Bazley's bounds for two electrons on a sphere around a magnetic monopole

Two electrons on a sphere that is pierced evenly by six flux quanta have H = ½(π₁² + π₂²) + V, with V = 5/r along the chord r, for unit radius. For a radius of 5 bohr the energy is E/25 hartree. The π are kinetic momenta, every Landau level is kept, and there is no Zeeman term. E is the lowest level with total angular momentum 0, whose states are spatially symmetric.

Bounds are rounded outwards (lower ones down, upper ones up). Gaps come from the printed numbers.

Write the state as f(r) times the free state in the lowest Landau level. On f, H = 3 + K + V, and means ⟨…⟩ have the weight r¹³ on [0, 2]. Here Krᵏ = ¼k(k + 14) rᵏ − k(k + 12) rᵏ⁻², so Kr² = −28 + 8r² and Kr⁴ = −64r² + 18r⁴. ⟨Krᵏ⟩ = 0 and ⟨r⟩ = 28/15 give ⟨r⁻¹⟩ = 7/13, ⟨r²⟩ = 7/2, ⟨r³⟩ = 112/17, ⟨r⁴⟩ = 112/9, ⟨r⁵⟩ = 448/19, ⟨r⁶⟩ = 224/5, ⟨r⁷⟩ = 256/3, ⟨r⁸⟩ = 1792/11 and ⟨r⁹⟩ = 7168/23.

K has eigenfunctions f₀ = 1, f₁ = 1 − (2/7)r² and f₂ = 1 − (9/14)r² + (45/448)r⁴, at 0, 8 and 18, and ⟨f₁²⟩ = ⟨1 − (4/7)r² + (4/49)r⁴⟩ = 1 − 2 + 64/63 = 1/63 and ⟨f₂²⟩ = ⟨1 − (9/7)r² + (963/1568)r⁴ − (405/3136)r⁶ + (2025/200704)r⁸⟩ = 1 − 9/2 + 107/14 − 81/14 + 2025/1232 = 1/1232. If P projects on the first n, Schwarz's inequality gives Bazley's V ≥ P(PV⁻¹P)⁻¹P. K plus this smaller operator is an n × n matrix with all other levels untouched, so its levels are lower bounds. V⁻¹ = r/5 needs
⟨f₀|r|f₀⟩ = ⟨r⟩ = 28/15
⟨f₀|r|f₁⟩ = ⟨r − (2/7)r³⟩ = 28/15 − 32/17 = −4/255
⟨f₁|r|f₁⟩ = ⟨r − (4/7)r³ + (4/49)r⁵⟩ = 28/15 − 64/17 + 256/133 = 908/33915
⟨f₀|r|f₂⟩ = ⟨r − (9/14)r³ + (45/448)r⁵⟩ = 28/15 − 72/17 + 45/19 = −1/4845
⟨f₁|r|f₂⟩ = ⟨r − (13/14)r³ + (891/3136)r⁵ − (45/1568)r⁷⟩ = 28/15 − 104/17 + 891/133 − 120/49 = −169/237405
⟨f₂|r|f₂⟩ = ⟨r − (9/7)r³ + (963/1568)r⁵ − (405/3136)r⁷ + (2025/200704)r⁹⟩ = 28/15 − 144/17 + 1926/133 − 540/49 + 2025/644 = 28027/21841260.
Normalized, V⁻¹ ≈ [[0.3733, −0.02490, −0.001449], [−0.02490, 0.3373, −0.03966], [−0.001449, −0.03966, 0.3162]], which is inverted before rounding.
n = 1 gives the level 5/(28/15) ≈ 2.679 < 8, so E − 3 ≥ 2.678.
For n = 2, inverting and adding K gives [[2.692, 0.199], [0.199, 10.979]], with lowest eigenvalue 6.8355 − √(4.1435² + 0.199²) ≈ 2.687 < 18, so E − 3 ≥ 2.687.
For n = 3, inverting and adding K gives [[2.692, 0.203, 0.038], [0.203, 11.024, 0.380], [0.038, 0.380, 21.211]], with lowest eigenvalue 2.687 < 30, so E − 3 ≥ 2.687.

From above, ⟨1/r − (2/7)r⟩ = 7/13 − 8/15 = 1/195 and ⟨1/r − (4/7)r + (4/49)r³⟩ = 7/13 − 16/15 + 64/119 = 223/23205 give the Ritz matrix [[2.692, 0.204], [0.204, 11.027]], with lowest eigenvalue 6.8595 − √(4.1675² + 0.204²) ≈ 2.687. Here are the bounds on E − 3, with gaps relative to V's shift of this level, about 2.69.
n | lower | upper | gap
1 | 2.678 | 2.693 | 0.56%
2 | 2.68706 | 2.68735 | 0.011%
4 | 2.6872886 | 2.6872908 | 8.2×10⁻⁵%
8 | 2.6872905147 | 2.6872905195 | 1.8×10⁻⁷%
Even functions miss the cusp f′(0)/f(0) = 5/13. Altogether 5.6872905147 ≤ E ≤ 5.6872905195.